Temple's inequality by Wick ordering in two dimensions

(a) A particle in two dimensions has H = −∇² + V with V = x²y² + y⁴/10 + x² + y² (ħ²/2m = 1). E₀ is its lowest energy. Enclose E₀ from the mean and variance of H in a Gaussian.
(b) As in (a), with V = x²y² + y⁴/10 + 4x² + y².

Bounds are rounded outwards (lower ones down, upper ones up), and energy variances are rounded up. Gaps and percentages come from the rounded numbers as printed.

(a) The ground state is unchanged by every reversal of coordinates that keeps V; let E₁ be the next such level. With V₀ = x² + y²,
  V − V₀ = y⁴/10 + x²y²
V₀'s first such excited state is the one that grows as x² times its Gaussian, at 1 + 1 + 2 + 2 = 6, so E₁ ≥ 6 = ρ. If E₁ ≥ ρ, then (H − E₀)(H − ρ) ≥ 0, so a state of mean energy η < ρ and variance σ² gives Temple's bounds η − σ²/(ρ − η) ≤ E₀ ≤ η.

If a Gaussian φ² gives x the variance α, the Wick powers :x²: = x² − α, :x³: = x³ − 3αx and :x⁴: = x⁴ − 6αx² + 3α² are orthogonal, with ⟨(:xⁿ:)²⟩ = n!αⁿ. Mixed powers are their products. In them, the constant term of Hφ/φ is η and the rest gives σ².

Take φ = e^(−x²/2 − 3y²/4), with variances (1/2, 1/3). Then
  Hφ/φ = x²y² + y⁴/10 − 5y²/4 + 5/2
    = :x²y²: + (1/10):y⁴: + (1/3):x²: − (11/20):y²: + 137/60
  σ² = (1/9) + (1/10)²(8/27) + (1/3)²(1/2) + (11/20)²(2/9) ≤ 0.237
with 47% of that from :x²y²:. So η = 137/60 and E₀ ≥ 137/60 − 0.237/(6 − 137/60) > 2.219.

Take φ = e^(−5x²/8 − 5y²/8), with variances (2/5, 2/5). Then
  Hφ/φ = x²y² + y⁴/10 − 9x²/16 − 9y²/16 + 5/2
    = :x²y²: + (1/10):y⁴: − (13/80):x²: + (31/400):y²: + 1129/500
  σ² = (64/625) + (1/10)²(384/625) + (13/80)²(8/25) + (31/400)²(8/25) ≤ 0.119
with 86% of that from :x²y²:. So η = 1129/500 and E₀ ≥ 1129/500 − 0.119/(6 − 1129/500) > 2.226.

So 2.226 ≤ E₀ ≤ 2.258, a gap of 1.4% of the zero-point energy. Numerically (uncertified) E₀ ≈ 2.2461. On the same scale the lower bounds 2.219 and 2.226 miss it by 1.2% and 0.89%, and the upper bounds 2.284 and 2.258 by 1.7% and 0.53%.

(b) With V₀ = 4x² + y²,
  V − V₀ = y⁴/10 + x²y²
V₀'s first such excited state is the one that grows as y² times its Gaussian, at 2 + 1 + 2 + 2 = 7, so E₁ ≥ 7 = ρ.

Take φ = e^(−x² − y²/2), with variances (1/4, 1/2). Then
  Hφ/φ = x²y² + y⁴/10 + 3
    = :x²y²: + (1/10):y⁴: + (1/2):x²: + (11/20):y²: + 16/5
  σ² = (1/16) + (1/10)²(3/2) + (1/2)²(1/8) + (11/20)²(1/2) ≤ 0.26
with 58% of that from :y²:. So η = 16/5 and E₀ ≥ 16/5 − 0.26/(7 − 16/5) = 119/38 > 3.1315.

Take φ = e^(−25x²/24 − 5y²/8), with variances (6/25, 2/5). Then
  Hφ/φ = x²y² + y⁴/10 − 49x²/144 − 9y²/16 + 10/3
    = :x²y²: + (1/10):y⁴: + (43/720):x²: − (33/400):y²: + 1189/375
  σ² = (576/15625) + (1/10)²(384/625) + (43/720)²(72/625) + (33/400)²(8/25) ≤ 0.0456
with 81% of that from :x²y²:. So η = 1189/375 and E₀ ≥ 1189/375 − 0.0456/(7 − 1189/375) > 3.1587.

So 3.1587 ≤ E₀ ≤ 3.1707, a gap of 0.38% of the zero-point energy. Numerically (uncertified) E₀ ≈ 3.16703. On the same scale the lower bounds 3.1315 and 3.1587 miss it by 1.1% and 0.26%, and the upper bounds 3.2000 and 3.1707 by 1.0% and 0.12%.